Four spinless fermions in a lattice of three wells, in one dimension

Four spinless fermions (ħ = m = 1) move in the continuum between hard walls at x = ±3, in the potential v(x) = −cos(πx). They have the Gaussian repulsion w(r) = 2 exp(−4r²). E is the lowest level, and E′ the second level.

Bounds, including those on one-particle levels and Onsager's cost, are rounded outwards (lower ones down, upper ones up). Gaps come from the printed numbers.

The lowest one-particle levels are:
orbital | free wavenumber | energy to first order in v | certified at least
1 | (1/6)π | 0.137 + 0 | 0.025
2 | (1/3)π | 0.548 + 0 | 0.379
3 | (1/2)π | 1.234 − 0.500 | 0.709
4 | (2/3)π | 2.193 + 0 | 2.310
5 | (5/6)π | 3.427 + 0 | 3.480
6 | π | 4.935 + 0 | 4.917
Dropping w gives E ≥ 0.025 + 0.379 + 0.709 + 2.310 = 3.423.

Onsager: w is positive definite, so the four particles with countercharges 0.7, 0.6, 0.6 and 0.7 at −2, −0.5, 0.5 and 2 have energy ≥ 0, self-terms included. In place of their repulsion, v gains 0.7w(|x + 2|) + 0.6w(|x + 0.5|) + 0.6w(|x − 0.5|) + 0.7w(|x − 2|), at a cost of ½(4 + 0.7² + 0.6² + 0.6² + 0.7²)w(0) + 0.36w(1) + 0.84w(1.5) + 0.84w(2.5) + 0.49w(4) ≤ 5.714. The new levels give E ≥ 0.937 + 1.258 + 1.716 + 3.139 − 5.714 = 1.336, worse than dropping w.

A preliminary trial state gives E ≤ 3.77. Bazley's inequality w ≥ P[P(w + c)⁻¹P]⁻¹P − c holds for any projection P and shift c > 0. If P keeps the orbital products with energy under the cutoff 3.77 + 6c, all others stay at or above 3.77, and a finite matrix gives the bound. Projected singly, the pairs in the orbitals (1,2,3,4), even or odd under exchange, would trade means for harmonic means:
pair | number | ⟨w⟩ | 1/⟨1/(w + 0.3)⟩ − 0.3
(1,2) odd | 1 | 0.215 − 0.198 ≈ 0.017 | 0.007
(1,3) odd | 1 | 0.333 − 0.307 ≈ 0.026 | 0.011
(1,4) odd | 1 | 0.344 − 0.244 ≈ 0.100 | 0.040
(2,3) odd | 1 | 0.350 − 0.329 ≈ 0.021 | 0.008
(2,4) odd | 1 | 0.244 − 0.166 ≈ 0.078 | 0.030
(3,4) odd | 1 | 0.258 − 0.138 ≈ 0.120 | 0.047
First order is about 3.423 + 0.017 + 0.026 + 0.100 + 0.021 + 0.078 + 0.120 ≈ 3.785. The cutoff 5.57 keeps two states and gives 3.584. The best trial state's main configurations in the first eight orbitals have these uncertified weights.
orbitals | energy | in that matrix's lowest state | in the best trial state
(1,2,3,4) | 0.025 + 0.379 + 0.709 + 2.310 = 3.423 | 1.0000 | 0.9971
(1,2,4,5) | 0.025 + 0.379 + 2.310 + 3.480 = 6.194 | left out | 0.0012
(1,2,5,6) | 0.025 + 0.379 + 3.480 + 4.917 = 8.801 | left out | 0.0004
(1,3,4,6) | 0.025 + 0.709 + 2.310 + 4.917 = 7.961 | left out | 0.0003
all others | – | under 0.0005 | 0.0010

Rayleigh–Ritz gives upper bounds, and gaps are relative to w's effect, 0.345.
c | cutoff | states | lower | upper | gap | time
0.3 | 5.57 | 2 | 3.58 | 3.79 | 61% | 30 ms
0.7 | 7.97 | 9 | 3.65 | 3.79 | 41% | 30 ms
1.5 | 12.77 | 32 | 3.722 | 3.776 | 16% | 40 ms
3 | 21.77 | 125 | 3.756 | 3.770 | 4.1% | 60 ms
7 | 45.77 | 759 | 3.76735 | 3.76780 | 0.13% | 0.31 s
At the fixed cutoff 21.77, c = 0.15 gives 3.690, c = 1.5 gives 3.747, c = 3 gives 3.756 and c = 3.3 gives only the omitted states' 21.77 − 6 × 3.3 = 1.97. Altogether 3.76735 ≤ E ≤ 3.76780.

The same method encloses the other states.
state | bound without w | main orbitals and weight | lower | upper | minus E
second level | 4.593 | (1,2,3,5), over 99% | 4.99089 | 4.99158 | [1.22309, 1.22423]
third level | 6.030 | (1,2,3,6), 99% | 6.50044 | 6.50122 | [2.73264, 2.73387]

Other repulsions give:
w | E | E′ − E
0.2 exp(−4r²) | [3.46076, 3.46080] | [1.17618, 1.17627]
0.5 exp(−4r²) | [3.51384, 3.51404] | [1.18410, 1.18454]
exp(−4r²) | [3.60021, 3.60094] | [1.19681, 1.19841]
3 exp(−4r²) | [3.9223, 3.9270] | [1.2435, 1.2539]